Ising model on the double hcp lattice: how to share the energy among clusters

The infinite double hcp lattice has sites (0,0,0), (0,0,2) of type A and (0,1,−1), (1,0,1) of type B, repeated with periods (1,1,0), (−1,2,0) and (0,0,4), with metric R² = x² + xy + y² + 2z². Each site has a spin σ = ±1, and H = Σ J σᵢσⱼ − Σ h σᵢ, counting each pair once, with couplings labelled by symmetry class.

class | R² | example | pairs per site
1 | 3 | (0,0,0) to (1,0,1), A–B | 3
1′ | 3 | (0,0,0) to (1,1,0), A–A | 3/2
1″ | 3 | (1,0,1) to (0,2,1), B–B | 3/2

Bound the ground-state energy per site, E₀, for (J₁, J₁′, J₁″, h) = (5, 4, 1, 29), (3, 3, 1, 3) and (5, −5, 5, 4).

With spatial averages M = ⟨σ⟩ and C = ⟨σᵢσⱼ⟩, the energy per site is E = 3J₁C₁ + (3/2)J₁′C₁′ + (3/2)J₁″C₁″ − (1/2)hM_A − (1/2)hM_B. If a cluster's energy ε averages to E over its symmetry images, then E₀ ≥ min ε. Equal shares divide each coefficient by the number of such terms in the cluster. Optimized shares, from a linear program, move weight between terms that are congruent under the lattice's symmetries. Consistent marginals also allow differences of congruent products that are not in H, which average to zero too. Every bound is checked exactly on all states. The clusters need not be nested, and a site's letter also stands for its value.

sites | cluster | terms in M_A, M_B, C₁, C₁′, C₁″ | states up to symmetry
6 | a (0,0,0), b (1,1,0), c (−1,2,0), d (1,0,1), e (−1,1,1), f (0,2,1) | 3, 3, 6, 3, 3 | 20
7 | a (0,1,−1), b (0,0,0), c (1,1,0), d (−1,2,0), e (1,0,1), f (−1,1,1), g (0,2,1) | 3, 4, 9, 3, 3 | 40
9 | a (0,0,0), b (1,1,0), c (−1,2,0), d (1,0,1), e (−1,1,1), f (0,2,1), g (0,0,2), k (1,1,2), l (−1,2,2) | 6, 3, 12, 6, 3 | 74
11 | a (0,1,−1), b (0,0,0), c (1,1,0), d (−1,2,0), e (1,0,1), f (−1,1,1), g (0,2,1), k (0,0,2), l (1,1,2), m (−1,2,2), o (0,1,3) | 6, 5, 18, 6, 3 | 268
13 | a (2,−1,0), b (0,0,0), c (1,1,0), d (2,−2,1), e (0,−1,1), f (3,−1,1), g (1,0,1), k (−1,1,1), l (2,1,1), m (0,2,1), o (2,−1,2), p (0,0,2), r (1,1,2) | 6, 7, 18, 6, 12 | 872

The 7-site cluster can be checked by hand. The table below lists its states up to symmetry, with their sums of the terms in M_A, M_B, C₁, C₁′, C₁″, and their energies.
For (5, 4, 1, 29), equal shares for (M_A, M_B, C₁, C₁′, C₁″) are (−29/6, −29/8, 5/3, 2, 1/2), which gives ε₁ ≥ −65/4. Adding −(13/48)(be + bf + ce + cg + df + dg) + (13/24)(ab + ac + ad), which averages to 0, gives ε₁′ ≥ −91/6.
For (3, 3, 1, 3), equal shares are (−1/2, −3/8, 1, 3/2, 1/2), which gives ε₂ ≥ −11/2. Adding (1/24)(e + f + g) − (1/8)a, which averages to 0, gives ε₂′ ≥ −16/3.
For (5, −5, 5, 4), equal shares are (−2/3, −1/2, 5/3, −5/2, 5/2), which gives ε₃ ≥ −58/3. Adding (3/4)(be + bf + ce + cg + df + dg) − (3/2)(ab + ac + ad), which averages to 0, gives ε₃′ ≥ −49/3.

abcdefg | sums of its terms | 24ε₁ | 12ε₁′ | 8ε₂ | 3ε₂′ | 6ε₃ | 3ε₃′
+++++++ | 3, 4, 9, 3, 3 | −156 | −78 | 96 | 36 | 66 | 33
++++++− | 3, 2, 5, 3, −1 | −190 | −82 | 54 | 20 | −28 | −23
+++++−− | 3, 0, 1, 3, −1 | −176 | −62 | 28 | 10 | −62 | −49
++++−−− | 3, −2, −3, 3, 3 | −114 | −18 | 18 | 6 | −36 | −45
+++−+++ | 1, 4, 3, −1, 3 | −356 | −178 | 8 | 3 | 74 | 37
+++−++− | 1, 2, 3, −1, −1 | −230 | −115 | −2 | −1 | 20 | 10
+++−+−− | 1, 0, 3, −1, −1 | −56 | −28 | 4 | 1 | 26 | 13
+++−−++ | 1, 2, −1, −1, −1 | −390 | −182 | −34 | −13 | −20 | −19
+++−−+− | 1, 0, −1, −1, −1 | −216 | −95 | −28 | −11 | −14 | −16
+++−−−− | 1, −2, −1, −1, 3 | 6 | 16 | −6 | −3 | 52 | 17
++−−+++ | −1, 4, −3, −1, 3 | −364 | −182 | −32 | −12 | 22 | 11
++−−++− | −1, 2, 1, −1, −1 | −78 | −52 | −10 | −4 | 8 | 13
++−−+−+ | −1, 2, −3, −1, −1 | −238 | −119 | −42 | −16 | −32 | −16
++−−+−− | −1, 0, 1, −1, −1 | 96 | 35 | −4 | −2 | 14 | 16
++−−−−+ | −1, 0, −3, −1, −1 | −64 | −32 | −36 | −14 | −26 | −13
++−−−−− | −1, −2, 1, −1, 3 | 318 | 146 | 18 | 6 | 80 | 49
+−−−+++ | −3, 4, −9, 3, 3 | −180 | −90 | −24 | −9 | −90 | −45
+−−−++− | −3, 2, −5, 3, −1 | 106 | 40 | −2 | −1 | −104 | −43
+−−−+−− | −3, 0, −1, 3, −1 | 440 | 194 | 36 | 13 | −58 | −11
+−−−−−− | −3, −2, 3, 3, 3 | 822 | 372 | 90 | 33 | 48 | 51
−++++++ | 3, 2, 3, 3, 3 | −222 | −150 | 54 | 21 | 12 | 33
−+++++− | 3, 0, −1, 3, −1 | −256 | −154 | 12 | 5 | −82 | −23
−++++−− | 3, −2, −5, 3, −1 | −242 | −134 | −14 | −5 | −116 | −49
−+++−−− | 3, −4, −9, 3, 3 | −180 | −90 | −24 | −9 | −90 | −45
−++−+++ | 1, 2, 1, −1, 3 | −262 | −144 | −2 | 0 | 60 | 39
−++−++− | 1, 0, 1, −1, −1 | −136 | −81 | −12 | −4 | 6 | 12
−++−+−− | 1, −2, 1, −1, −1 | 38 | 6 | −6 | −2 | 12 | 15
−++−−++ | 1, 0, −3, −1, −1 | −296 | −148 | −44 | −16 | −34 | −17
−++−−+− | 1, −2, −3, −1, −1 | −122 | −61 | −38 | −14 | −28 | −14
−++−−−− | 1, −4, −3, −1, 3 | 100 | 50 | −16 | −6 | 38 | 19
−+−−+++ | −1, 2, −1, −1, 3 | −110 | −42 | −10 | −3 | 48 | 15
−+−−++− | −1, 0, 3, −1, −1 | 176 | 88 | 12 | 5 | 34 | 17
−+−−+−+ | −1, 0, −1, −1, −1 | 16 | 21 | −20 | −7 | −6 | −12
−+−−+−− | −1, −2, 3, −1, −1 | 350 | 175 | 18 | 7 | 40 | 20
−+−−−−+ | −1, −2, −1, −1, −1 | 190 | 108 | −14 | −5 | 0 | −9
−+−−−−− | −1, −4, 3, −1, 3 | 572 | 286 | 40 | 15 | 106 | 53
−−−−+++ | −3, 2, −3, 3, 3 | 234 | 156 | 30 | 12 | −24 | −39
−−−−++− | −3, 0, 1, 3, −1 | 520 | 286 | 52 | 20 | −38 | −37
−−−−+−− | −3, −2, 5, 3, −1 | 854 | 440 | 90 | 34 | 8 | −5
−−−−−−− | −3, −4, 9, 3, 3 | 1236 | 618 | 144 | 54 | 114 | 57

For (5, 4, 1, 29), take σ = −1 only where 2x + 3z ≡ 0, 2 mod 6 (12-site cell). Its moments (M_A, M_B, C₁, C₁′, C₁″) are (−1/3, 1, −1/3, −1/3, 1), so E₀ ≤ −91/6. The table gives a lowest state of each cluster under equal shares, and its lower bounds. Gaps, in brackets, are relative to the ordering energy (a uniformly random configuration’s energy minus this one’s), 91/6. Consistent marginals gain nothing over optimized shares on these clusters. An entry “same” repeats the bound to its left.

sites | lowest state | equal | optimized
6 | ++−−++ | −103/6 (13%) | same
7 | +++−−++ | −65/4 (7.1%) | −91/6
9 | ++−−++++− | −103/6 (13%) | same
11 | +++−−++++−+ | −177/10 (17%) | −91/6
13 | ++−+++−+++++− | −326/21 (2.4%) | −91/6

So E₀ = −91/6. On 7 sites equal shares pick +++−−++, which, averaged over the cluster's symmetries, gives ⟨ab⟩ = 1/3 but ⟨be⟩ = −1/3, although these are congruent.

For (3, 3, 1, 3), take σ = −1 only where x + y ≡ 0 mod 2 (8-site cell). Its moments are (0, 0, −1/3, −1/3, −1/3), so E₀ ≤ −5. Gaps, in brackets, are relative to the ordering energy, 5. Consistent marginals gain nothing over optimized shares on these clusters.

sites | lowest state | equal | optimized
6 | ++−−++ | −6 (20%) | same
7 | −++−−++ | −11/2 (10%) | −16/3 (6.7%)
9 | ++−−++++− | −6 (20%) | same
11 | ++−−+−++−−+ | −27/5 (8.0%) | −16/3 (6.7%)
13 | +−−−+−+++++−− | −57/7 (63%) | −5

So E₀ = −5. On 7 sites equal shares pick −++−−++, which gives ⟨a⟩ = −1 but ⟨e⟩ = 1/3.

For (5, −5, 5, 4), take σ = −1 only where 2x + 2y + 3z ≡ 1, 3 mod 6 (12-site cell). Its moments are (1, −1/3, −1/3, 1, −1/3), so E₀ ≤ −49/3. Gaps, in brackets, are relative to the ordering energy, 49/3. Consistent marginals gain nothing over optimized shares on these clusters.

sites | lowest state | equal | optimized
6 | ++++−− | −49/3 | same
7 | −++++−− | −58/3 (18%) | −49/3
9 | ++++−−+++ | −49/3 | same
11 | −++++−−+++− | −287/15 (17%) | −49/3
13 | ++++−−−++−+++ | −503/28 (10%) | −49/3

So E₀ = −49/3.

The linear programs for the two largest clusters took 0.1 s on 11 sites and 0.3 s on 13 sites.